Local energies of the spin-(½, 1, ½) Ising branched chain with single-ion anisotropy and a field along x

Each cell n ∈ ℤ has spins aₙ, bₙ and cₙ of lengths ½, 1 and ½ (ħ = 1), and

H = Σₙ [aᶻₙcᶻₙ + cᶻₙaᶻₙ₊₁ − aᶻₙbᶻₙ + 0.5 (bᶻₙ)² − 0.25 (aˣₙ + bˣₙ + cˣₙ)].

Bound the ground-state energy per cell, e, by Barta's inequality with Jastrow functions.

Bounds are rounded outwards (lower ones down, upper ones and ⟨H⟩ up), but values after ≈ are rounded to the nearest. Gaps come from the printed bounds.

No off-diagonal element in the z basis is positive. The ground state is then nonnegative, so for any ψ > 0, e is an average of the local energy Hψ/ψ per cell over configurations, and at least its minimum. For spins of length s and z component m, put ψ = φ Π √binomial(2s, s + m). A step from m to m ± 1 then contributes s ∓ m in place of a square root. A pattern lists the sites in the order a₁, b₁, c₁, a₂, … and repeats. In patterns, +, 0 and − are m = 1, 0 and −1.

For φ = 1 the local energy is 0 on ↑+↑, −1 on ↑+↓ and 1 on ↑−↑, and a search of all patterns finds nothing lower than −1.

For φ = Πₙ u^(2 aᶻₙbᶻₙ) v^((bᶻₙ)²) w^(2 bᶻₙcᶻₙ) t^(2 cᶻₙaᶻₙ₊₁), lowering aᶻₙ multiplies φ by u^(−2bᶻₙ) t^(−2cᶻₙ₋₁); lowering bᶻₙ, by u^(−2aᶻₙ) v^(−2bᶻₙ + 1) w^(−2cᶻₙ); lowering cᶻₙ, by w^(−2bᶻₙ) t^(−2aᶻₙ₊₁) (with the values before the move).

pattern | local energy | at u = 4/3, v = 3/5, w = 3/4, t = 3/7
↑+↑ | 0.5 − 0.125(u⁻²t⁻¹ + w⁻²t⁻¹) − 0.25u⁻¹v⁻¹w⁻¹ | −0.5992
↑+↓ | −0.5 − 0.125(u⁻²t + w²t) − 0.25u⁻¹v⁻¹w | −0.7946
↑0↑ | 0.5 − 0.125(u⁻¹vw⁻¹ + uvw) − 0.25t⁻¹ | −0.2333
↑0↓ | −0.5 − 0.125(u⁻¹vw + uvw⁻¹) − 0.25t | −0.7827
↑0↓↓0↑ | −0.125(u⁻¹vw + uvw⁻¹) − 0.25t⁻¹ | −0.7589
↑−↓↓+↑ | 1 − 0.125(w⁻²t⁻¹ + u²t⁻¹) − 0.25uv⁻¹w⁻¹ | −0.7778

Each piece of the local energy depends on at most three consecutive spins, so a configuration is a path through overlapping words, and the lowest is a cycle. The table shows a few, including the lowest from a search of them all, the pattern ↑+↓, so e ≥ −89/112 ≈ −0.7946.

A matrix-product state of bond dimension 8 gives e ≤ −0.71839. Each row below optimizes one factor for every product of z components of its type and of even degree. Distances count places in the order above. The factors printed above were simplified, so a row of the same type can do better. A gap is the distance to −0.71839 as a fraction of that bound's depth below the infinite-temperature energy of 1/3.

products | factors | e ≥ | gap | some lowest patterns | ⟨H⟩ in ψ | time
one site | 1 | −1 | 27% | ↑+↓, ↓0↑ | −0.24999 | 0.01 s
pairs, distance ≤ 1 | 4 | −0.786 | 6.4% | ↑+↓, ↑0↓, ↓0↑ | −0.505 | 0.01 s
pairs, distance ≤ 2 | 7 | −0.746 | 2.6% | ↑+↑, ↑+↓, ↑0↓ | −0.636 | 0.04 s
pairs, distance ≤ 3 | 10 | −0.738 | 1.9% | ↑+↓, ↑0↓, ↓0↑ | −0.656 | 0.07 s
pairs, distance ≤ 4 | 13 | −0.737 | 1.8% | ↑+↓, ↑0↓, ↓0↑ | −0.661 | 0.1 s
pairs, distance ≤ 5 | 16 | −0.737 | 1.8% | ↑+↓, ↑0↓, ↓0↑ | not computed | 0.4 s
degree ≤ 4, distance ≤ 2 | 10 | −0.738 | 1.9% | ↑+↑, ↑+↓, ↑0↓ | −0.646 | 0.04 s
degree ≤ 4, distance ≤ 3 | 23 | −0.7228 | 0.42% | ↑+↓, ↑0↓, ↓0↑ | −0.682 | 0.6 s

So local energies and that state give −0.7228 ≤ e ≤ −0.71839. The lower bound comes from the optimized factors of the row “degree ≤ 4, distance ≤ 3”, by a separate certificate that is not printed. For comparison, locally translation-invariant density matrices on six spins give e ≥ −0.7195 (0.2 s), a gap of 0.00111, which is 4.0 times narrower than the 0.00441 of local energies. Altogether, with those density matrices, −0.7195 ≤ e ≤ −0.71839.